The saturation field of a spin-½ Heisenberg strip with three sites, one hexagon and one octagon per cell

Each cell n ∈ ℤ has spins aₙ, bₙ and cₙ of length ½ (ħ = 1), and

H = H₀ − h Sᶻ_total, with H₀ = Σₙ [0.25 (aₙ·bₙ + bₙ·aₙ₊₁) + aₙ·cₙ + cₙ·aₙ₊₂].

Bracket h_sat, the least h at which the polarized state is a ground state.

Upper bounds are rounded up.

The polarized state has ⟨H₀⟩ = 2 × 0.25 × 1/4 + 2 × 1/4 = 0.625 per cell. A magnon (one spin lowered by a step) of momentum k costs an eigenvalue of h + T, where the Hermitian matrix T has

T_aa = −1.25, T_bb = −0.25, T_cc = −1, T_ab = 0.125 (1 + e^(−ik)), T_ac = 0.5 (1 + e^(−2ik)), T_bc = 0.

With u = cos k, det(h + T) = h³ − 2.5h² − u²h − (1/32)uh + (57/32)h + 0.25u² + (1/32)u − 9/32. This is h(h² − 2.5h + 0.75) at k = 0 and (h − 0.25)(h² − 2.25h + 0.25) at k = π. Over all k, the largest root in h occurs at k = 0. Below it a magnon lowers the energy, so h_sat ≥ h₁ = (5 + √13)/4 ≈ 2.151388.

For each spin let ν = ½ − Sᶻ and β = S⁺. Then, summing the quadratic form over sites, H = const + β†(h + T)β + V, with

V = Σₙ [0.25 [ν(aₙ)ν(bₙ) + ν(bₙ)ν(aₙ₊₁)] + ν(aₙ)ν(cₙ) + ν(cₙ)ν(aₙ₊₂)].

Every part is nonnegative at h₁, so h_sat = h₁ exactly.

For comparison, H is the sum of the translates of

K = (1/4) (a₂·b₂ + b₂·a₃) + a₂·c₂ + c₁·a₃ − h[(1/2) (aᶻ₂ + aᶻ₃ + cᶻ₁ + cᶻ₂) + bᶻ₂],

whose polarized state lies below all its states with 1, 2, 3 and 4 magnons beyond h ≈ 2.15139, 2.141, 1.087 and 0.438 respectively (no larger number needs more than the highest of these), so h_sat ≤ 2.15139.

With coupling g on aₙ·cₙ + cₙ·aₙ₊₂, the cluster b₁…b₃ confirms each h₁ as h_sat to 0.00001:

g | h₁ | reached at
−1 | (−3 + √21)/4 ≈ 0.3956 | k = 0
0.25 | 0.75 | k = 0
0.5 | (3 + √3)/4 ≈ 1.1830 | k = 0
1.5 | (7 + √31)/4 ≈ 3.1419 | k = 0
2 | (9 + √57)/4 ≈ 4.1375 | k = 0
3 | (13 + √133)/4 ≈ 6.1331 | k = 0